An electron and a repulsive charge in a spherical cavity with a harmonic potential: Temple and Lehmann bounds

In effective atomic units, H = −½∇² + 1/r + 0.0002r² acts in the 3D continuum region r < 12, with ψ = 0 at r = 12. Enclose E, the lowest level with ℓ = 3. Levels are counted within that sector.

Bounds, including intermediate ones, are rounded outwards (lower ones down, upper ones up). Gaps and percentages come from the printed numbers.

If E < ρ ≤ E₂, the second level, then (H − E)(H − ρ) ≥ 0. That gives Temple's E ≥ ⟨H⟩ − variance/(ρ − ⟨H⟩) whenever ⟨H⟩ < ρ. Since 1/r + 0.0002r² ≥ 0.112, and the second level without it is at least 0.3767, E₂ ≥ 0.4887. Rounding down, take ρ = 0.48.

Put r = 12x and write the radial function as r³ f(x). On 0 < x < 1,
  Hf = [−625x f″ − 5000f′ + (15000 + 5184x³)f]/(180000x).
The measure is x⁸ dx, and f needs f(1) = 0. The first three basis functions are
  f₁ = 1 − x,  Hf₁ = (1/9)/x − 1/12 + (18/625)x² − (18/625)x³
  f₂ = x − x²,  Hf₂ = −(1/36)/x + 7/48 − (1/12)x + (18/625)x³ − (18/625)x⁴
  f₃ = x² − x³,  Hf₃ = −1/16 + (3/16)x − (1/12)x² + (18/625)x⁴ − (18/625)x⁵
i, j | ⟨fᵢ, fⱼ⟩ | ⟨fᵢ, Hfⱼ⟩ | ⟨Hfᵢ, Hfⱼ⟩
1, 1 | 1/495 | 18847/28957500 | ≈2.42884384e-4
1, 2 | 1/660 | 204067/405405000 | ≈2.07739288e-4
2, 2 | 1/858 | 299927/737100000 | ≈1.91456690e-4
1, 3 | 1/858 | 60043/150150000 | ≈1.83874972e-4
2, 3 | 1/1092 | 604013/1801800000 | ≈1.79281964e-4
3, 3 | 1/1365 | 55897/196350000 | ≈1.75225246e-4

Alone, f₁ has ⟨H⟩ = 18847/58500 ≈ 0.322 and variance 0.01643. Subtracting 0.01643/0.158 ≈ 0.104 gives E ≥ 0.218.
The 2×2 secular equation ε² − 0.938423ε + 0.194599 ≈ 0 has roots 0.30934 and 0.62909 (rounded up), so E ≤ 0.30934. Lehmann's vector, which maximizes the Temple bound, is near
  f = 5f₁ − 4f₂ = 5 − 9x + 4x²,
  Hf = (2/3)/x − 1 + (1/3)x + (18/125)x² − (162/625)x³ + (72/625)x⁴,
with ⟨H⟩ = 298091/962500 ≈ 0.30970 and variance 7.067e-4. Subtracting 7.067e-4/0.1703 ≈ 0.00415 gives E ≥ 0.30555.
The 3×3 secular equation ε³ − 1.970185ε² + 1.122156ε − 0.1879237 ≈ 0 has roots 0.30791, 0.54749 and 1.1148 (rounded up), so E ≤ 0.30791. Lehmann's vector is near
  f = 2f₁ + 3f₂ − 4f₃ = 2 + x − 7x² + 4x³,
  Hf = (5/36)/x + 25/48 − x + (733/1875)x² + (18/625)x³ − (126/625)x⁴ + (72/625)x⁵,
with ⟨H⟩ ≈ 0.308006 and variance 2.374e-4. Subtracting 2.374e-4/0.1720 ≈ 0.001380 gives E ≥ 0.30662.

More polynomials close the gap, which is given relative to Δ = E₂ − E ≈ 0.232:
functions | Ritz upper | Temple with Ritz's vector | Lehmann lower | gap/Δ | seconds
1 | 0.33 | 0.21 | 0.21 | 0.52 | 0.001
2 | 0.3094 | 0.3033 | 0.3056 | 0.016 | 0.003
3 | 0.3080 | 0.3046 | 0.3067 | 0.0056 | 0.003
4 | 0.307740 | 0.307580 | 0.307663 | 3.3e-4 | 0.004
6 | 0.30772694 | 0.30772567 | 0.30772634 | 2.6e-6 | 0.007
8 | 0.3077268922 | 0.3077268879 | 0.3077268904 | 7.8e-9 | 0.01

The lower bound that each floor gives, with three functions (the last is min Hψ/ψ for a polynomial with one node):
floor | ρ | Lehmann
potential's minimum | 0.4887 | 0.30685
local energy | 0.54 | 0.30715
At ρ = 0.48, raising the lower bound from 0.3067 to 0.3077268904 closes 79% of the 3-function gap.

Local-energy bounds on the same level as the outer wall moves:
outer wall's r | lower | upper
8.4 | 0.53046 | 0.53047
10.8 | 0.35859 | 0.35860
12 | 0.30772 | 0.30773
15.6 | 0.21996 | 0.21997